Ground-state bootstrap of a circuit of five Josephson junctions on four islands

Superconducting islands 1, 2, 3 and 4 and the ground, 0, are joined by the junctions 1–0 (area 0.5), 1–2, 2–0, 2–3 and 3–4. A junction of the default area, 1, has capacitance C and Josephson energy 15, in units of e²/2C. A further capacitance C joins each of 1–0, 2–0, 3–0 and 4–0. H = 4nᵀc⁻¹n + V, where c is the capacitance matrix in units of C, nⱼ = −i ∂/∂φⱼ counts Cooper pairs, with no cut-off, and
  V = −7.5 cos φ₁ − 15 cos φ₂ − 15 cos(φ₁ − φ₂) − 15 cos(φ₂ − φ₃) − 15 cos(φ₃ − φ₄).
Bound the ground energy E₀ on both sides.

Bounds, including derived ones, are rounded outwards (lower ones down, upper ones up). Gaps and growth factors come from the printed numbers.

Here c = [2.5, −1, 0, 0; −1, 4, −1, 0; 0, −1, 3, −1; 0, 0, −1, 2], so the charging energy is 1.8n₁² + n₁n₂ + 0.4n₁n₃ + 0.2n₁n₄ + 1.25n₂² + n₂n₃ + 0.5n₂n₄ + 1.8n₃² + 1.8n₃n₄ + 2.45n₄². The ground state is invariant under (φ₁, φ₂, φ₃, φ₄) → (−φ₁, −φ₂, −φ₃, −φ₄). For an angle θ, write i[H, θ] = 2κm with [θ, m] = i, and V′ = i[m, V]. The stationarity of m sin tθ is the recursion 2κt⟨m cos tθ m⟩ = ⟨V′ sin tθ⟩ − ½κt³⟨cos tθ⟩. For instance, at t = 1:
  θ = φ₁: κ = 1.8, m = (18n₁ + 5n₂ + 2n₃ + n₄)/18, V′ = (45 sin φ₁ + 25 sin φ₂ + 65 sin(φ₁ − φ₂) + 15 sin(φ₂ − φ₃) + 5 sin(φ₃ − φ₄))/6
    ⟨m cos θ m⟩ = (225 − 54⟨cos φ₁⟩ + 325⟨cos φ₂⟩ − 225⟨cos 2φ₁⟩ − 125⟨cos(φ₁ + φ₂)⟩ + 125⟨cos(φ₁ − φ₂)⟩ − 325⟨cos(2φ₁ − φ₂)⟩ − 75⟨cos(φ₁ + φ₂ − φ₃)⟩ − 25⟨cos(φ₁ + φ₃ − φ₄)⟩ + 25⟨cos(φ₁ − φ₃ + φ₄)⟩ + 75⟨cos(φ₁ − φ₂ + φ₃)⟩)/216
  θ = φ₁ − φ₂: κ = 2.05, m = (26n₁ − 15n₂ − 6n₃ − 3n₄)/41, V′ = (195 sin φ₁ − 225 sin φ₂ + 615 sin(φ₁ − φ₂) − 135 sin(φ₂ − φ₃) − 45 sin(φ₃ − φ₄))/41
    ⟨m cos θ m⟩ = (12300 + 4500⟨cos φ₁⟩ + 3900⟨cos φ₂⟩ + 2700⟨cos(φ₁ − φ₃)⟩ − 1681⟨cos(φ₁ − φ₂)⟩ − 3900⟨cos(2φ₁ − φ₂)⟩ − 4500⟨cos(φ₁ − 2φ₂)⟩ − 12300⟨cos(2φ₁ − 2φ₂)⟩ + 900⟨cos(φ₁ − φ₂ + φ₃ − φ₄)⟩ − 900⟨cos(φ₁ − φ₂ − φ₃ + φ₄)⟩ − 2700⟨cos(φ₁ − 2φ₂ + φ₃)⟩)/6724

For a real periodic F, H is the local energy ε = (H exp F)/exp F plus a positive form in the operators ∂ⱼ − ∂ⱼF. Take
  F = 1.2 cos φ₁ + 1.9 cos φ₂ + 1.4 cos(φ₁ − φ₂) + 1.3 cos(φ₂ − φ₃) + 1.6 cos(φ₃ − φ₄)
  ∂₁F = −1.2 sin φ₁ − 1.4 sin(φ₁ − φ₂)
  ∂₂F = −1.9 sin φ₂ + 1.4 sin(φ₁ − φ₂) − 1.3 sin(φ₂ − φ₃)
  ∂₃F = 1.3 sin(φ₂ − φ₃) − 1.6 sin(φ₃ − φ₄)
  ∂₄F = 1.6 sin(φ₃ − φ₄)
  ε = −10.4295 − 7.335 cos φ₁ − 14.809 cos φ₂ − 1.8525 cos φ₃ + 1.296 cos 2φ₁ + 1.14 cos(φ₁ + φ₂) − 0.819 cos(φ₁ − φ₃) − 13.27 cos(φ₁ − φ₂) + 2.25625 cos 2φ₂ − 1.352 cos(φ₂ − φ₄) − 12.335 cos(φ₂ − φ₃) − 11.08 cos(φ₃ − φ₄) + 2.184 cos(2φ₁ − φ₂) + 0.468 cos(φ₁ + φ₂ − φ₃) + 0.192 cos(φ₁ + φ₃ − φ₄) − 0.192 cos(φ₁ − φ₃ + φ₄) − 0.468 cos(φ₁ − φ₂ + φ₃) + 1.995 cos(φ₁ − 2φ₂) + 1.8525 cos(2φ₂ − φ₃) + 0.76 cos(φ₂ + φ₃ − φ₄) − 0.76 cos(φ₂ − φ₃ + φ₄) + 2.009 cos(2φ₁ − 2φ₂) − 0.336 cos(φ₁ − φ₂ + φ₃ − φ₄) + 0.336 cos(φ₁ − φ₂ − φ₃ + φ₄) + 0.819 cos(φ₁ − 2φ₂ + φ₃) + 1.73225 cos(2φ₂ − 2φ₃) + 1.352 cos(φ₂ − 2φ₃ + φ₄) + 3.136 cos(2φ₃ − 2φ₄)
A sum of squares proves ε ≥ −54.3, so E₀ ≥ −54.3.

At level L, an operator O combines products of up to L of V's exponentials, and of up to L − 1 with one nⱼ. Every state has ⟨O†O⟩ ≥ 0, and the ground state is stationary and has ⟨O†[H, O]⟩ ≥ 0 too. The least and greatest ⟨H⟩ that they allow bound E₀, by exactly checked semidefinite duals. The gap is from the lower bound to the best trial energy, relative to the zero-point energy, E₀ − min V ≈ 15.2.

L | operators | lower, from ⟨O†O⟩ alone | lower | upper | gap | seconds
1 | 15 | −53.16 | −53.06 | none | 0.049 | 0.1
2 | 99 | −52.342 | −52.3253 | −50.4 | 3.0×10⁻⁴ | 120

Trial states give E₀ ≤ −49.0 (a product state) and E₀ ≤ −52.3208 (all |nⱼ| ≤ 9). With constraints left out at level 2:

restriction | lower | distance from the best trial energy grows by
no exponential multiplies an nⱼ | −52.43 | ×24
only multiples of one term's angle | −52.3265 | ×1.3
no new operator uses φ₂ − φ₃ | −52.49 | ×38

The constraints bound other means too. The last two columns are uncertified.

mean of | certified at level 2, with ⟨H⟩ ≤ the trial energy | an optimum of ⟨O†O⟩ ≥ 0 at level 1 | product state
cos φ₁ | [0.88020, 0.88055] | 0.88 | 0.90
cos(φ₁ − φ₂) | [0.88725, 0.88759] | 0.89 | 0.84

With a flux phase of π on junction 1–2 instead, level 2 and a trial state put E₀ in [−40.0788, −40.0700], higher by at least 12.2. The harmonic approximation min V + ½Σω, with min V ≈ −67.5 and ω ≈ 4.65, 7.75, 9.13, 9.80, gives −51.835, which is provably too high.